Is the CCSD density matrix that of any state? Dichlorine (Cl₂) at 2.4 Å, (10e, 10o)

The bond is stretched from 2.03 to 2.4 Å. H is the Coulomb Hamiltonian of 10 electrons in the 10 natural orbitals of a ¹Ag CASSCF/cc-pVTZ solution, with 12 inner orbitals (4 ag, 1 b₂g, 1 b₃g, 4 b₁u, 1 b₂u, 1 b₃u) kept full. This finite model is defined by its integrals in double precision, and its lower bounds say nothing about the continuum.

Orbitals (D2h labels; main atomic weights; outer means beyond the valence shells):
1 (b₂u), 2 (b₃u): π; Cl 3p 100%
3 (b₂g), 4 (b₃g): π*; Cl 3p 100%
5 (ag): σ; Cl 3p 98%
6 (b₁u): σ*; Cl 3p 97%
7 (ag), 8 (b₁g), 9 (au), 10 (b₁u): outer Cl dδ

The determinant Φ with occupations |2222200000⟩ lies at −918.9533 hartree. E is H's lowest singlet eigenvalue, in millihartree (mEh) from there, and −E will be called the correlation energy. Which positivity conditions do the CCSD moments break, and does that take the CCSD energy below E?

Energy bounds are rounded outwards (lower ones down, upper ones up), and the Hartree–Fock, MP2, CCSD and CCSD(T) energies towards E. The bounds' gaps, and the percentages that follow, come from the printed numbers.

⟨H⟩ is linear in the one- and two-electron density matrices (the moments), so its minimum under conditions that every state obeys is a lower bound, here certified in interval arithmetic. The minimizing moments are called the optimum. With annihilators a, occupations n = a†a and their total N, ⟨B†B⟩ ≥ 0 for any linear combination B of monomials aa (D), a†a† (Q) or a†a (G). For aaa (T1) or a†aa (T2), the three-electron terms cancel in ⟨B†B + BB†⟩ ≥ 0. The moments are spin-invariant, and obey the sum rules ⟨X(N − 10)⟩ = ⟨XS_z⟩ = 0 for X = 1 or a†a.

Full CI (2,528 ¹Ag functions) gives a state Ψ with the leading weights |2222200000⟩ 0.883, |2222020000⟩ 0.082, |1221200110⟩ 0.0020, |2112200110⟩ 0.0020, |1221201001⟩ 0.0020, |2112201001⟩ 0.0020. Ψ proves E ≤ −112.675 and is numerically exact, so a lower bound's gap to that is its own slack. MP2, CCSD (iterated from the CISD amplitudes) and CCSD(T) are floating-point values for the same H, on the restricted Hartree–Fock solution that Φ relaxes to. Its HOMO–LUMO gap is 0.43 hartree. In mEh from Φ, it lies at 0.000, MP2 at −77.673, CCSD at −112.525 and CCSD(T) at −112.563.

The CCSD moments are symmetrized matrix elements between its left (Λ) and right states. They obey the sum rules and give its energy, but since the two states differ, squares need not be positive. Like the optima, they are uncertified. In this selection, n with no arrow counts both spins.
rounded mean of | Ψ | CCSD | DQG+T1+T2 | DQG
n₁, n₂ | 1.984 | 1.984 | 1.984 | 1.981
n₃, n₄ | 1.981 | 1.981 | 1.980 | 1.970
n₅ | 1.830 | 1.831 | 1.830 | 1.833
n₆ | 0.175 | 0.175 | 0.176 | 0.195
n₇, n₈ | 0.017 | 0.017 | 0.017 | 0.018
n₉, n₁₀ | 0.016 | 0.016 | 0.016 | 0.017
a†₆↑a†₆↓a₅↓a₅↑ | −0.278 | −0.278 | −0.278 | −0.273
a†₆↑a†₆↓a₃↓a₃↑ | −0.029 | −0.028 | −0.029 | −0.075
a†₉↑a†₉↓a₃↓a₃↑ | −0.025 | −0.025 | −0.026 | −0.035

An eigenvalue is the least value of a condition's mean square over B with coefficients of norm 1. For the CCSD moments:
condition | eigenvalue | its operator B
D | −0.00014 | 0.46 a₉↓a₉↑ + 0.46 a₁₀↓a₁₀↑ + 0.46 a₇↓a₇↑ + 0.46 a₈↓a₈↑ − 0.36 a₆↓a₆↑ + …
Q | −0.00010 | 0.75 a†₅↑a†₅↓ − 0.41 a†₃↑a†₃↓ − 0.41 a†₄↑a†₄↓ + 0.20 a†₆↑a†₆↓ − 0.18 a†₁↑a†₁↓ + …
G | −0.00005 | 0.60 a†₃↑a₆↑ + 0.60 a†₃↓a₆↓ − 0.19 a†₁↑a₈↑ − 0.19 a†₁↓a₈↓ − 0.19 a†₂↑a₇↑ + …
T1 | above −10⁻⁵ | –
T2 | −0.00038 | 0.66 n₅↓a₅↑ + 0.39 a†₅↓a₆↓a₆↑ − 0.36 n₆↑a₅↑ − 0.36 n₆↓a₅↑ − 0.12 n₉↑a₅↑ + …

CCSD violates D, for example on orbitals 1, 2 [π], 3, 4 [π*] and 9, 10 [outer Cl dδ]. Take B₁ = a₂↑a₁↑, B₂ = a₄↑a₃↑ and B₃ = a₁₀↑a₉↑.
rounded mean of | Ψ | CCSD
B₁†B₁ = n₁↑n₂↑ | 0.984952 | 0.984953
B₂†B₂ = n₃↑n₄↑ | 0.982118 | 0.982231
B₃†B₃ = n₉↑n₁₀↑ | 0.001200 | 0.001131
B₁†B₂ = a†₁↑a†₂↑a₄↑a₃↑ | −0.001153 | −0.001149
B₁†B₃ = a†₁↑a†₂↑a₁₀↑a₉↑ | −0.020431 | −0.020396
B₂†B₃ = a†₃↑a†₄↑a₁₀↑a₉↑ | 0.026651 | 0.026549
For B = 3B₁ − 4B₂ + 140B₃, the last column gives ⟨B†B⟩ = 9×0.984953 + 16×0.982231 + 19600×0.001131 + 24×0.001149 − 840×0.020396 − 1120×0.026549 = −0.092071, against 1.114968 in Ψ.

CCSD violates Q, for example on orbitals 1, 2 [π] and 7, 8, 9, 10 [outer Cl dδ]. Take B₁ = a†₉↑a†₁₀↑, B₂ = a†₇↑a†₈↑ and B₃ = a†₁↑a†₂↑.
rounded mean of | Ψ | CCSD
B₁†B₁ = (1−n₉↑)(1−n₁₀↑) = 1 − n₉↑ − n₁₀↑ + n₉↑n₁₀↑ | 0.985111 | 0.985130
B₂†B₂ = (1−n₇↑)(1−n₈↑) = 1 − n₇↑ − n₈↑ + n₇↑n₈↑ | 0.984622 | 0.984649
B₃†B₃ = (1−n₁↑)(1−n₂↑) = 1 − n₁↑ − n₂↑ + n₁↑n₂↑ | 0.001145 | 0.001077
B₁†B₂ = a₁₀↑a₉↑a†₇↑a†₈↑ = a†₇↑a†₈↑a₁₀↑a₉↑ | −0.001156 | −0.001152
B₁†B₃ = a₁₀↑a₉↑a†₁↑a†₂↑ = a†₁↑a†₂↑a₁₀↑a₉↑ | −0.020431 | −0.020396
B₂†B₃ = a₈↑a₇↑a†₁↑a†₂↑ = a†₁↑a†₂↑a₈↑a₇↑ | 0.025626 | 0.025540
For B = 3B₁ − 4B₂ + 146B₃, the last column gives ⟨B†B⟩ = 9×0.985130 + 16×0.984649 + 21316×0.001077 + 24×0.001152 − 876×0.020396 − 1168×0.025540 = −0.092082, against 1.225791 in Ψ.

The lower bounds L are:
conditions | L | gap over −E | seconds
DQ | −2489.186 | 2109% | 0.1
DQG | −118.408 | 5.1% | 0.3
DQG+T1 | −115.821 | 2.8% | 0.7
DQG+T1+T2 | −112.855 | 0.16% | 4.0
Each comes with an identity ⟨H⟩ − L = a sum of squares, which holds for any moments that obey the sum rules. Split by condition, the certificates found give, in mEh:
certificate | moments | D | Q | G | T1 | T2 | rounding | ⟨H⟩ − L
DQ | Ψ | 1126.779 | 1249.731 | – | – | – | 0.001 | 2376.511
DQ | CCSD | 1126.827 | 1249.835 | – | – | – | −0.001 | 2376.661
DQG | Ψ | 2.533 | 0.963 | 2.236 | – | – | 0.001 | 5.733
DQG | CCSD | 2.505 | 0.964 | 2.414 | – | – | 0.000 | 5.883
DQG+T1 | Ψ | 0.219 | 0.068 | 0.920 | 1.938 | – | 0.001 | 3.146
DQG+T1 | CCSD | 0.105 | 0.089 | 1.150 | 1.953 | – | −0.001 | 3.296
DQG+T1+T2 | Ψ | 0.000 | 0.004 | 0.047 | 0.000 | 0.128 | 0.001 | 0.180
DQG+T1+T2 | CCSD | 0.002 | 0.015 | 0.135 | 0.000 | 0.178 | 0.000 | 0.330

CCSD is at least 0.150 mEh above E (about 0.13% of −E), although no state has its moments. CCSD(T) is at least 0.112 mEh above E (about 0.099% of −E). MP2 is at least 35.002 mEh above E (about 31% of −E).